A three-state model of the π population of C6 in 1,4-dihydropyrazine, bounded by hand

1,4-Dihydropyrazine, C₄H₆N₂, is the planar ring NH–CH–CH–NH–CH–CH, numbered 1 to 6 in that order. The ring atoms lie on a circle in the yz plane, with z pointing from its centre to N1 and numbers increasing from +z towards +y, and outside bonds are radial. Its bonds, and their symmetric copies, are N1–C2 = 1.41, C2–C3 = 1.35, N–H = 1.01 and C–H = 1.09 Å. Take the Coulomb Hamiltonian Ĥ of 8 π electrons (36 more are frozen) in 6 orbitals: π₁² π₂² π₃² π₄² of Hartree–Fock (RHF) in cc-pVDZ, and the 2 virtual π combinations closest to the STO-3G space. A is the π population of C6, the number of electrons in its atomic orbital, averaged over its D₂h images. Atomic orbitals are the valence STO-3G functions, projected on the active orbitals and Löwdin-orthogonalized.

Keep only the RHF determinant Φ and the normalized parts π₃ π₄ → π₅ π₆ of ĤΦ and π₂ → π₆ of AΦ. In that order, rounding defines a finite model. With rows separated by semicolons, the energy above Φ's, in 0.01 Eh, is
H = [0, 11, 0; 11, 95, 2; 0, 2, 61],
and A = 1.0786 + 0.01B, with
B = [0, 0, 13; 0, 9, 0; 13, 0, 17].
Enclose ⟨B⟩ in the lowest eigenvector ψ of H, whose eigenvalue is E₀. Bounds are rounded outwards.

The bounds on s² and 2sΔ, and the second proof's energy U, are rounded up before they are used. Widths and the percentage come from the printed numbers.

Without its first row and column, H has Gershgorin discs that start at 95 − 2 = 93 and 61 − 2 = 59. By interlacing, its second eigenvalue is at least β = 59. The discs of B give −13 ≤ B ≤ 30. A trial vector with mean energy U and variance σ² is within an angle of ψ whose sine s obeys s² ≤ σ²/(σ² + (β − U)²). If B has mean b and variance Δ² in it, splitting ψ along and across it gives b − 2sΔ − s²(b + 13) ≤ ⟨B⟩ ≤ b + 2sΔ + s²(30 − b).

Φ itself has U = b = 0, σ² = 11² = 121 and Δ² = 13² = 169. So s² ≤ 121/(121 + 59²) ≈ 0.0336, 2sΔ ≤ 4.77, and ⟨B⟩ lies in [−6, 6].

First-order perturbation theory gives (1, −11/95, 0/61), and 20 times that rounds to v = (20, −2, 0). Then v·v = 404, Hv = (−22, 30, −4) and Bv = (0, −18, 260), so U = −500/404 ≈ −1.23762, σ² = 1400/404 − U² ≈ 1.9336, b = 36/404 ≈ 0.089 and Δ² = 67924/404 − b² ≈ 168.1. So s² ≤ 1.9336/(1.9336 + 60.238²) ≈ 0.000533, 2sΔ ≤ 0.599, and ⟨B⟩ lies in [−0.6, 0.8].

Correcting each entry but the first by its residual over H_ii − U gives (20, −2 − 27.5/96.2, 4/62.2), and 5 times that rounds to v = (100, −11, 0). Then v·v = 10121, Hv = (−121, 55, −22) and Bv = (0, −99, 1300), so U = −12705/10121 ≈ −1.255311, σ² = 18150/10121 − U² ≈ 0.21750, b = 1089/10121 ≈ 0.108 and Δ² = 1699801/10121 − b² ≈ 167.9. So s² ≤ 0.21750/(0.21750 + 60.255²) ≈ 6.00×10⁻⁵, 2sΔ ≤ 0.201, and ⟨B⟩ lies in [−0.10, 0.32].

Correcting each entry but the first by its residual over H_ii − U gives (100, −11 − 41.2/96.3, 22/62.3), and 5 times that rounds to v = (500, −57, 2). Then v·v = 253253, Hv = (−627, 89, 8) and Bv = (26, −513, 6534), so U = −318557/253253 ≈ −1.25786072, σ² = 401114/253253 − U² ≈ 0.0016334, b = 55309/253253 ≈ 0.218 and Δ² = 42957001/253253 − b² ≈ 169.6. So s² ≤ 0.0016334/(0.0016334 + 60.258²) ≈ 4.50×10⁻⁷, 2sΔ ≤ 0.0175, and ⟨B⟩ lies in [0.200, 0.236].

A second proof needs no gap. If H + λB − L is positive, its mean in ψ gives λ⟨B⟩ ≥ L − E₀ ≥ L − U, with U = −1.25786 from the last v. Each L is just under the lowest eigenvalue of H + λB, found numerically, at the best of 12 round λ of each sign. For λ = 0.005 and L = −1.2569 that matrix is [1.2569, 11, 0.065; 11, 96.3019, 2; 0.065, 2, 62.3419]. Eliminating from the last row up, exactly but shown rounded, leaves [1.256832, 10.997915; 10.997915, 96.237738], and finally 1.256832 − 10.997915²/96.237738 ≈ 6×10⁻⁶. All pivots are positive, so ⟨B⟩ ≥ (−1.2569 + 1.25786)/0.005 = 0.192.

For λ = −0.002 and L = −1.25832 that matrix is [1.25832, 11, −0.026; 11, 96.24032, 2; −0.026, 2, 62.22432]. Eliminating from the last row up, exactly but shown rounded, leaves [1.258309, 11.000836; 11.000836, 96.176036], and finally 1.258309 − 11.000836²/96.176036 ≈ 8×10⁻⁶. All pivots are positive, so ⟨B⟩ ≤ (−1.25832 + 1.25786)/(−0.002) = 0.23.

The two intervals are about equally wide. Together they put ⟨B⟩ in [0.2, 0.23], and this model's ⟨A⟩ in [1.0806, 1.0809]. Diagonalization (uncertified) gives E₀ = −1.25788, a second eigenvalue of 60.9 against β = 59, and ⟨B⟩ = 0.211, of whose size the width is 14%. With all ¹Ag states of these orbitals, ⟨A⟩ would be 1.080; the bounds cover neither the truncation nor the rounding.